Frustrating spins 1/2 on an 8-site fragment of the triangular lattice

All 8 sites have spin s = 1/2. H = Σ J Sᵢ·Sⱼ over 9 bonds:
J = 1 on 1–3, 2–4, 3–4, 4–5, 4–6, 6–7, 7–8
J = x on 2–5, 3–6
As x rises from 0, bound the first point x* at which the ground state's total spin changes.

Bounds are rounded outwards (lower ones down, upper ones up), and the intercepts and slopes of the states' lines are rounded up. Percentages come from the printed bounds.

Write H = A + xB. For x ≤ 0, Lieb–Mattis applies to the sublattices {1,4,7} and {2,3,5,6,8}, of spins 3×1/2 = 3/2 and 5×1/2 = 5/2, so S = 1. Let E be the lowest energy with S = 1, and F that of the other 4 sectors. Certified diagonalization (<0.1 s) gives, at x = 0:
S | multiplets | energy ≥ | slope ⟨B⟩ ≤
0 | 14 | −2.754 | 0.245
1 | 28 | −3.037 | 0.356
2 | 20 | −2.247 | 0.463
3 | 7 | −0.837 | 0.500
4 | 1 | 1.749 | 0.501

Split B into solvable pieces:
  S₂·S₅ ≥ −(1/2)×(1/2 + 1) = −0.75
  S₃·S₆ ≥ −(1/2)×(1/2 + 1) = −0.75
So B ≥ −0.75 − 0.75 = −1.5. By Weyl, F ≥ −2.754 − 1.5x while E's state at x = 0 gives E ≤ −3.036 + 0.356x, so x* ≥ 0.282/1.856 ≥ 0.151.

E and F are concave, so they lie above their chords and below their states' lines ⟨A⟩ + x⟨B⟩. The spin holds while one of E's lines is under F's chords, and has changed once one of F's lines is under E's chords. A coarse scan first finds the spin changed at x = 1, so start there.
x = 1: E ≥ −2.811 with line −2.845 + 0.035x, and F ≥ −3.134 (S = 0) with line −2.393 − 0.74x.
  −3.036 + 0.356x minus F's chord is −0.282 at 0 and 0.454 at 1, so x* ≥ 1×0.282/0.736 ≥ 0.38.
  −2.393 − 0.74x minus E's chord is 0.644 at 0 and −0.322 at 1, so x* ≤ 1×0.644/0.966 ≤ 0.67.
x = 0.5: E ≥ −2.884 with line −3.004 + 0.242x, and F ≥ −2.795 (S = 0) with line −2.479 − 0.63x.
  [0, 0.5] is safe: at worst, at 0.5, −2.883 < −2.795.
  −3.004 + 0.242x minus F's chord is −0.088 at 0.5 and 0.372 at 1, so x* ≥ 0.5 + 0.5×0.088/0.46 ≥ 0.595.
  −2.479 − 0.63x minus E's chord is 0.09 at 0.5 and −0.298 at 1, so x* ≤ 0.5 + 0.5×0.09/0.388 ≤ 0.616.
x = 0.63: E ≥ −2.8553 with line −2.9791 + 0.1968x, and F ≥ −2.8776 (S = 0) with line −2.467 − 0.6515x.
  −2.9791 + 0.1968x minus F's chord is −0.0857 at 0.5 and 0.022484 at 0.63, so x* ≥ 0.5 + 0.13×0.0857/0.108184 ≥ 0.6029.
  −2.467 − 0.6515x minus E's chord is 0.09125 at 0.5 and −0.022145 at 0.63, so x* ≤ 0.5 + 0.13×0.09125/0.113395 ≤ 0.6047.

So 0.6029 ≤ x* ≤ 0.6047. The width is 0.30% of the lower end, and Weyl's bound reached 25% of that end. To first order in x, S = 0 would cross at (−2.754 + 3.037)/(0.356 − 0.245) ≈ 2.55. Classical spins start to cant near 0.500. Further diagonalization finds a ground state with S = 0 at x = 0.606, 1, 1.5, 2, 3, 5 and 10.